Weighted cluster bounds for the t–J model on the kagome lattice at n = 8/9

Spin-½ electrons move on an infinite two-dimensional lattice with sites A, B and C in each cell, and the operators c are projected so that no site is doubly occupied. Each cell's bonds, with the far end's cell offset in brackets, are A–B, A–C, B–C, B–A(1,0), C–A(0,1), B–C(1,−1). Each site has four bonds.

  H = Σ_bonds [−t T_ij + J(S_i·S_j − (1/4) n_i n_j)],

with T_ij = Σ_σ (c†_iσ c_jσ + h.c.), n_i = n_i↑ + n_i↓ and S_i the spin at i. Here t = −1 and J = 0.5. There are n = 8/9 electrons per site, or 8/3 per cell, and e is the ground-state energy per site. How well do clusters of 2 to 10 sites bound e from below?

Bounds are rounded outwards (lower ones down, upper ones up), and a tiny safety margin can shift even round values. Unless stated otherwise, gaps and percentages come from the printed numbers.

Single bonds. First write H as a sum of two-site operators h.
  6 per cell: h = T_12 + 0.5 S_1·S_2 − 0.125 n_1 n_2. With N = 0 to 2 electrons the lowest levels are 0, −1 and −0.5.
A bond holds N = 16/9 on average, and the cheapest mixture has N = 1 and 2, with weights 2/9 and 7/9, so e ≥ 2 × [2/9 × (−1) + 7/9 × (−0.5)] ≥ −1.2223.

Upper bounds come from trial states. Uncorrelated sites, filled at random, have energy −16/81. A Fermi sea with one fixed spin direction on each site in a tripled cell (a net spin of 0.11 per site, densities that differ by up to 0.29 on equivalent sites) gives e ≤ −0.5278. Separate strips holding 8/9 of the bonds, in matrix-product states of bond dimension 120, give e ≤ −0.6651. A gap is the distance from a lower bound to −0.6651, relative to the energy −16/81 + 0.6651 ≈ 0.4676 gained over the uncorrelated sites.

Anderson's clusters. Averaging a ground state over the lattice's symmetries keeps its energy and gives equivalent terms equal means. All sites are equivalent. So if a cluster operator h has the same total coefficient, for each type of term, as one cell of H − μ Σ n_i, then 3e − (8/3)μ = ⟨h⟩, which is at least the lowest level λ of h over all sectors of particle number and Sᶻ. Each bound has its own best μ, and a cluster's means refer to a mixture of the lowest states of h with the right density. The table gives the lower bound on e when each total is shared equally, and when the shares are optimized. Sites are named by position, so B10 is site B of cell (1,0).
row | sites | shape | bonds | largest sector | equal weights | optimized | gap | seconds
(a) | A00 B00 C00 | triangle | 3 | 6 | −0.7778 | −0.7778 | 24% | <0.1
(b) | A00 B00 C00 A01 | triangle, one dangling site | 4 | 12 | −0.8986 | −0.7778 | 24% | <0.1
(c) | A01 B01 C01 C10 A11 | two triangles | 6 | 30 | −0.7886 | −0.7778 | 24% | <0.1
(d) | A01 B01 C01 A02 C10 A11 | two triangles, one dangling site | 7 | 90 | −0.8524 | −0.7702 | 22% | 0.2
(e) | A01 B01 C01 A10 B10 C10 A11 | three triangles | 9 | 210 | −0.7813 | −0.7584 | 20% | 0.3
(f) | A01 B01 C01 A02 B02 C10 A11 C11 | two triangles, 6-ring | 10 | 560 | −0.8555 | −0.7629 | 21% | 0.6
(g) | A01 B01 C01 A02 C10 A11 B11 C11 | three triangles, one dangling site | 10 | 560 | −0.8313 | −0.7571 | 20% | 0.7
(h) | A01 B01 C01 A02 B02 C10 A11 B11 C11 | three triangles, 6-ring | 12 | 1680 | −0.8355 | −0.7536 | 19% | 2
(i) | A01 B01 C01 A10 B10 C10 A11 B11 C11 | four triangles | 12 | 1680 | −0.7822 | −0.7460 | 17% | 1
(j) | A01 B01 C01 A02 B02 C10 A11 B11 C11 A12 | four triangles, 6-ring | 14 | 4200 | −0.7930 | −0.7455 | 17% | 8
With equal weights (b), (c), (d), (e), (f), (g), (h), (i) and (j) each lose to some smaller cluster. Optimized, (d) with 6 sites beats every equal-weight row.

Number the sites as listed, from 1. Row (b) has bonds 12 13 23 34. Its optimized weights, at μ = 2.5, round to
  h = 1.57 T_12 + 2.73(T_13 + T_23)/2 + 1.7 T_34 + S_1·S_2 + 2(S_1·S_3 + S_2·S_3)/2 + 0.34 n_1 n_2 − 0.85(n_1 n_3 + n_2 n_3)/2 − 0.24 n_3 n_4 − 3.69(n_1 + n_2)/2 − 2.35 n_3 − 1.46 n_4.
With 0, 1, 2, … electrons the lowest levels are about 0.00, −4.30, −7.90, −9.000, −9.000. The proved minimum gives e ≥ [−9.0001 + 2.5 × 8/3]/3 ≥ −0.7779. Keeping more decimals of the minimum gives −0.7778.

Row (d) has bonds 12 13 23 25 26 34 56. Its optimized weights, at μ = 2.43, round to
  h = 1.32 T_12 + 0.74 T_13 + 1.17 T_23 + 1.55(T_25 + T_26)/2 + 1.01 T_34 + 0.21 T_56 + 0.66 S_1·S_2 + 0.66 S_1·S_3 + 0.66 S_2·S_3 + 0.68(S_2·S_5 + S_2·S_6)/2 + 0.34 S_5·S_6 − 0.65 n_1 n_2 − 0.1 n_1 n_3 − 0.56 n_2 n_3 − 0.1(n_2 n_5 + n_2 n_6)/2 + 0.08 n_3 n_4 + 0.58 n_5 n_6 − 0.61 n_1 − 1.67 n_2 − 1.67 n_3 − 1.03 n_4 − 2.31(n_5 + n_6)/2.
The levels are about 0.00, −3.40, −6.08, −7.41, −8.40, −8.791, −8.790. The proved minimum gives e ≥ [−8.7910 + 2.43 × 8/3]/3 ≥ −0.7704. A separate certificate, not shown, has less rounded coefficients, and its own minimum over all particle numbers gives −0.7702.

Row (i) has bonds 12 13 23 26 27 45 46 56 67 78 79 89. In its certificate, at μ = 2.1, h is the sum over rows of the coefficient times the average of the operators.
operators | equal share | mean at equal shares (uncertified) | optimized coefficient, rounded
T_ij, total 6:
  T_12, T_23, T_46, T_56, T_78, T_79 | 1/2 | −0.20 | 2.78
  T_13, T_45, T_89 | 1/4 | −0.06 | 0.79
  T_26, T_27, T_67 | 1/4 | −0.45 | 2.43
S_i·S_j, total 3:
  S_1·S_2, S_2·S_3, S_4·S_6, S_5·S_6, S_7·S_8, S_7·S_9 | 1/2 | −0.08 | 0.68
  S_1·S_3, S_4·S_5, S_8·S_9 | 1/4 | −0.42 | 0.36
  S_2·S_6, S_2·S_7, S_6·S_7 | 1/4 | −0.002 | 1.96
n_i n_j, total −0.75:
  n_1 n_2, n_2 n_3, n_4 n_6, n_5 n_6, n_7 n_8, n_7 n_9 | 1/2 | 0.72 | −0.38
  n_1 n_3, n_4 n_5, n_8 n_9 | 1/4 | 0.89 | 0.49
  n_2 n_6, n_2 n_7, n_6 n_7 | 1/4 | 0.55 | −0.86
n_i, total −6.3:
  n_1, n_3, n_4, n_5, n_8, n_9 | 2/3 | 0.95 | −3.52
  n_2, n_6, n_7 | 1/3 | 0.77 | −2.78
The levels are about 0.00, −1.99, −4.08, −5.17, −6.01, −6.84, −7.68, −7.77, −7.840, −7.810. The proved minimum gives e ≥ [−7.8404 + 2.1 × 8/3]/3 = −0.7468. A separate certificate with less rounded coefficients gives −0.7460. Equal weights let ⟨S_2·S_6⟩ exceed ⟨S_1·S_3⟩ by 0.42, and the optimum brings both to about −0.15.

Reweighting (i) gains 0.0362, or 31% of its gap at equal weights. By the unrounded bounds of separate runs, reweighting only n_i n_j gives 87% of that gain, only n_i gives 87%, only T_ij gives 79% and only S_i·S_j gives 63%. Reweighting all but n_i n_j gives over 99%, all but n_i gives over 99%, all but T_ij gives 93% and all but S_i·S_j gives 87%.

The gap 0.0809 of (i) splits among the terms of H by the difference of their uncertified means:
term | coefficient per site | mean in the bound | in the best trial state | part of the gap
T_ij | 2 | −0.2011 | −0.1620 | 0.078
S_i·S_j | 1 | −0.1493 | −0.1458 | 0.004
n_i n_j | −0.25 | 0.7778 | 0.7817 | −0.001

Result: −0.7455 ≤ e ≤ −0.6651, a gap of 17%. The lower bound comes from row (j), by a separate certificate that is not shown. The best mean-field energy found, −0.5278, is too high by 0.1373 to 0.2177.